Charge transfer with three strictly correlated electrons on 9 sites of a simple cubic lattice

A finite lattice model has three electrons, at most one per site. The sites are A (0,1,0), B (0,2,0), C (1,2,0), D (0,0,1), E (5,0,0), F (4,1,0), G (3,1,1), H (4,1,1), J (3,1,2). The Coulomb pair energy 36/r is rounded to w = 36, 25, 21, 16, 15, 12, 11, 11, 10, 10, 9, 9, 8, 8, 7, 7 at squared distances r² = 1, 2, 3, 5, 6, 9, 10, 11, 13, 14, 16, 17, 18, 20, 26, 29. For 0 ≤ x ≤ 0.65 the mean occupations are ρ = A 0.25, B 0.7 − x, C 0.3, D x, E 0.65 − x, F 0.15 + x, G 0.5, H 0.3, J 0.15. A plan is a mixture of configurations (lists of occupied sites) with these means, and V(x) is the least mean repulsion of any plan.

The pair energies are
   B  C  D E  F  G  H  J
A 36 25 25 7  9 11  9 10
B    36 16 7  9 11  8 10
C       15 8 11 15 11 12
D          7  8 11  9 11
E            25 15 21 12
F               25 36 16
G                  36 36
H                     25

Lower bounds. For a potential u on the sites, let c be the least of repulsion minus summed u over the 84 configurations. Averaging over a plan gives V(x) ≥ c + Σ u_i ρ_i(x), a line of slope u_D + u_F − u_B − u_E. Each u below is optimal at the stated x, and a configuration that attains c is in brackets.
1. At x = 0, u = (11, 11, 15, 0, 6, 13, 10, 13, 5) has c = 45 − 39 = 6 (ACF) and Σuρ = 30.45 − 4x, so V ≥ 36.45 − 4x.
2. At x = 0.65, u = (1, 0, 5, 0, 5, 23, 15, 24, 5) has c = 45 − 39 = 6 (AFG) and Σuρ = 23.9 + 18x, so V ≥ 29.9 + 18x.
3. Lines 1 and 2 cross at x ≈ 0.30, where u = (1, 1, 5, 0, 5, 17, 15, 18, 5) has c = 33 − 21 = 12 (AEG) and Σuρ = 21.9 + 11x, so V ≥ 33.9 + 11x.
4. Lines 1 and 3 cross at x = 0.17, where u = (10, 10, 14, 0, 5, 17, 15, 18, 5) has c = 45 − 42 = 3 (ACH) and Σuρ = 33.15 + 2x, so V ≥ 36.15 + 2x.
5. Lines 2 and 3 cross at x ≈ 0.57, where u = (1, 1, 5, 0, 5, 22, 15, 23, 5) has c = 45 − 38 = 7 (AFG) and Σuρ = 24.15 + 16x, so V ≥ 31.15 + 16x.

Upper bounds. At both ends, and wherever the highest line changes, a plan attains it:
x = 0: 0.5 BEG + 0.2 ACH + 0.1 BEH + 0.1 BFJ + 0.05 ACF + 0.05 CEJ costs 0.5·33 + 0.2·45 + 0.1·36 + 0.1·35 + 0.05·45 + 0.05·32 = 36.45.
Lines 1 and 4, x = 0.3/6 = 0.05: 0.45 BEG + 0.2 ACH + 0.15 BFJ + 0.05 AEG + 0.05 BEH + 0.05 CDF + 0.05 CEH costs 0.45·33 + 0.2·45 + 0.15·35 + 0.05·33 + 0.05·36 + 0.05·34 + 0.05·40 = 36.25.
Lines 4 and 3, x = 2.25/9 = 0.25: 0.25 BEG + 0.2 AFG + 0.2 CDH + 0.15 BFJ + 0.05 AEG + 0.05 BEH + 0.05 CDF + 0.05 CEH costs 0.25·33 + 0.2·45 + 0.2·35 + 0.15·35 + 0.05·33 + 0.05·36 + 0.05·34 + 0.05·40 = 36.65.
Lines 3 and 5, x = 2.75/5 = 0.55: 0.3 DFG + 0.2 AFG + 0.2 CDH + 0.1 BFJ + 0.05 AFJ + 0.05 BEH + 0.05 CDF + 0.05 CEH costs 0.3·44 + 0.2·45 + 0.2·35 + 0.1·35 + 0.05·35 + 0.05·36 + 0.05·34 + 0.05·40 = 39.95.
Lines 5 and 2, x = 1.25/2 = 0.625: 0.375 DFG + 0.2 CDH + 0.125 AFG + 0.125 AFJ + 0.075 BFH + 0.05 CDF + 0.025 CEH + 0.025 CFJ costs 0.375·44 + 0.2·35 + 0.125·45 + 0.125·35 + 0.075·53 + 0.05·34 + 0.025·40 + 0.025·39 = 41.15.
x = 0.65: 0.4 DFG + 0.2 CDH + 0.15 AFJ + 0.1 AFG + 0.05 BFH + 0.05 CDF + 0.05 CFH costs 0.4·44 + 0.2·35 + 0.15·35 + 0.1·45 + 0.05·53 + 0.05·34 + 0.05·58 = 41.6.
Mixing neighbouring plans attains it in between, so V is exact throughout. Its greatest sag below its end-to-end chord is 1.78, and relative to that the largest gap was 108% with 2 lines, 40% with 3 and 6.0% with 4.

At a kink two potentials are optimal, so their difference stops a combination of counts n from fluctuating:
x | slope | in every optimal plan
0.05 | −4 → 2 | 6n(GH) + 5n(F) + n(DJ) = 6, and also n(FGH) = 1
0.25 | 2 → 11 | n(ABC) = 1
0.55 | 11 → 16 | n(FH) = 1
0.625 | 16 → 18 | n(FH) − n(B) = 1
For any bias b between 2 and 11, V(x) − bx is least at x = 0.25.